25 free fermions in a polyomino of 16 squares

A B C D E ·
· F G H I J
K L M N · ·
O · · · · ·
P · · · · ·

A to P are unit squares. Spinless fermions fill the lowest 25 levels λₙ of the continuum −∇² in their union, which has hard walls. Bound each level and the total energy. Which level is sin πx sin πy?

Bounds are rounded outwards (lower ones down, upper ones up). Gaps and percentages come from the printed bounds.

With area 16, the Li–Yau bound on the sum is 2π×25²/16 ≥ 245.4. Cutting the region into rectangles, and freeing each side that isn't entirely wall, lowers every level. A rectangle's levels are π² times the sum of (half-waves/length)² along x and y:

piece | size | hard on | levels/π²
A | 1×1 | left, bottom, top | (1/2)² + 1 = 5/4; too high: (3/2)² + 1 = 13/4
BCDFGHLMN | 3×3 | bottom, top | 0 + (1/3)² = 1/9; (1/3)² + (1/3)² = 2/9; 0 + (2/3)² = 4/9; (1/3)² + (2/3)² = 5/9; (2/3)² + (1/3)² = 5/9; (2/3)² + (2/3)² = 8/9; 0 + 1 = 1; (1/3)² + 1 = 10/9; 1 + (1/3)² = 10/9; (2/3)² + 1 = 13/9; 1 + (2/3)² = 13/9; 0 + (4/3)² = 16/9; (1/3)² + (4/3)² = 17/9; (4/3)² + (1/3)² = 17/9; 1 + 1 = 2; (2/3)² + (4/3)² = 20/9; (4/3)² + (2/3)² = 20/9; too high: 0 + (5/3)² = 25/9
EI | 1×2 | bottom, top | 0 + (1/2)² = 1/4; 0 + 1 = 1; 1 + (1/2)² = 5/4; 1 + 1 = 2; too high: 0 + (3/2)² = 9/4
J | 1×1 | right, bottom, top | (1/2)² + 1 = 5/4; too high: (3/2)² + 1 = 13/4
K | 1×1 | left, top | (1/2)² + (1/2)² = 1/2; too high: (1/2)² + (3/2)² = 5/2
OP | 1×2 | left, right, bottom | 1 + (1/4)² = 17/16; 1 + (3/4)² = 25/16; too high: 1 + (5/4)² = 41/16

Hard partitions raise every level:

piece | size | levels/π²
A, E | 1×1 | 1 + 1 = 2; too high: 1 + 2² = 5
BCDFGHLMN | 3×3 | (1/3)² + (1/3)² = 2/9; (1/3)² + (2/3)² = 5/9; (2/3)² + (1/3)² = 5/9; (2/3)² + (2/3)² = 8/9; (1/3)² + 1 = 10/9; 1 + (1/3)² = 10/9; (2/3)² + 1 = 13/9; 1 + (2/3)² = 13/9; (1/3)² + (4/3)² = 17/9; (4/3)² + (1/3)² = 17/9; 1 + 1 = 2; (2/3)² + (4/3)² = 20/9; (4/3)² + (2/3)² = 20/9; 1 + (4/3)² = 25/9; (4/3)² + 1 = 25/9; (1/3)² + (5/3)² = 26/9; (5/3)² + (1/3)² = 26/9; too high: (2/3)² + (5/3)² = 29/9
IJ | 2×1 | (1/2)² + 1 = 5/4; 1 + 1 = 2; too high: (3/2)² + 1 = 13/4
KOP | 1×3 | 1 + (1/3)² = 10/9; 1 + (2/3)² = 13/9; 1 + 1 = 2; 1 + (4/3)² = 25/9; too high: 1 + (5/3)² = 34/9

Crouzeix–Raviart levels μₙ on triangles of diameter at most h give 1/λₙ ≤ 1/μₙ + (0.1893h)² (Liu). This proves λ₂₉ ≥ 29.6, which lets the Lehmann–Goerisch method turn 28 piecewise polynomial Ritz functions into lower bounds. Level by level, there are four lower bounds and two upper ones:

n | ≥ cut | ≥ enclosing 6×5 box | ≥ Liu | ≥ Lehmann | ≤ Ritz | ≤ partitioned
1 | 1.09 | 0.66 | 1.90 | 1.9117 | 1.9118 | 2.20
2 | 2.19 | 1.49 | 3.89 | 3.9282 | 3.9283 | 5.49
3 | 2.46 | 1.85 | 5.24 | 5.2740 | 5.2741 | 5.49
4 | 4.38 | 2.67 | 6.29 | 6.3616 | 6.3617 | 8.78
5 | 4.93 | 2.86 | 7.86 | 7.9667 | 7.9669 | 10.97
6 | 5.48 | 3.82 | 9.09 | 9.2410 | 9.2412 | 10.97
7 | 5.48 | 4.04 | 10.10 | 10.2320 | 10.2321 | 10.97
8 | 8.77 | 4.64 | 10.41 | 10.5194 | 10.5195 | 12.34
9 | 9.86 | 4.78 | 11.30 | 11.4311 | 11.4313 | 14.26
10 | 9.86 | 5.96 | 12.30 | 12.4667 | 12.4669 | 14.26
11 | 10.48 | 6.02 | 12.60 | 12.7677 | 12.7678 | 14.26
12 | 10.96 | 6.59 | 13.57 | 13.7711 | 13.7712 | 18.65
13 | 10.96 | 7.24 | 14.57 | 14.7867 | 14.7868 | 18.65
14 | 12.33 | 7.41 | 15.72 | 15.9781 | 15.9783 | 19.74
15 | 12.33 | 7.93 | 17.35 | 17.6435 | 17.6437 | 19.74
16 | 12.33 | 8.43 | 17.53 | 17.8150 | 17.8152 | 19.74
17 | 14.25 | 8.78 | 18.32 | 18.5952 | 18.5961 | 19.74
18 | 14.25 | 10.14 | 19.35 | 19.7391 | 19.7393 | 19.74
19 | 15.42 | 10.26 | 19.90 | 20.3135 | 20.3140 | 21.94
20 | 17.54 | 10.40 | 20.82 | 21.2179 | 21.2191 | 21.94
21 | 18.64 | 10.70 | 22.15 | 22.6557 | 22.6572 | 27.42
22 | 18.64 | 10.96 | 23.57 | 24.0974 | 24.0999 | 27.42
23 | 19.73 | 11.44 | 24.20 | 24.7823 | 24.7858 | 27.42
24 | 19.73 | 12.33 | 25.83 | 26.4780 | 26.4836 | 28.52
25 | 21.93 | 13.17 | 26.42 | 27.1077 | 27.1167 | 28.52

Below, bracketing sums the cut and partitioned columns, and the finer Liu row and the last row sum theirs. The other rows are separate runs. Rows with a polynomial degree use Lehmann–Goerisch and Ritz, on meshes that are plain or graded towards the re-entrant corners. Liu's totals are compared with the last upper bound.

method | size | total ≥ | total ≤ | gap/upper | time
bracketing | 6 and 5 pieces | 284 | 430 | 34% | –
Liu, h = 0.50 | 360 edges | 294.6 | – | 22% | 90 ms
Liu, h = 0.13 | 6048 edges | 370.2 | – | 1.8% | 0.9 s
degree 2 | 105 functions | no bound, as Ritz value 28 is 35.56 | 419.1 | – | 7 ms
degree 3 | 253 functions | 327 | 381 | 14% | 30 ms
degree 3, graded | 763 functions | 349 | 379 | 7.9% | 70 ms
degree 5, graded | 3641 functions | 377.081 | 377.109 | 0.0074% | 0.4 s

The function sin πx sin πy vanishes on every grid line, so 2π² = 19.739… is an exact level. Only the enclosure of λ₁₈ contains it, so it is that level, and simple. It has 16 nodal domains, where Courant's theorem allows 18.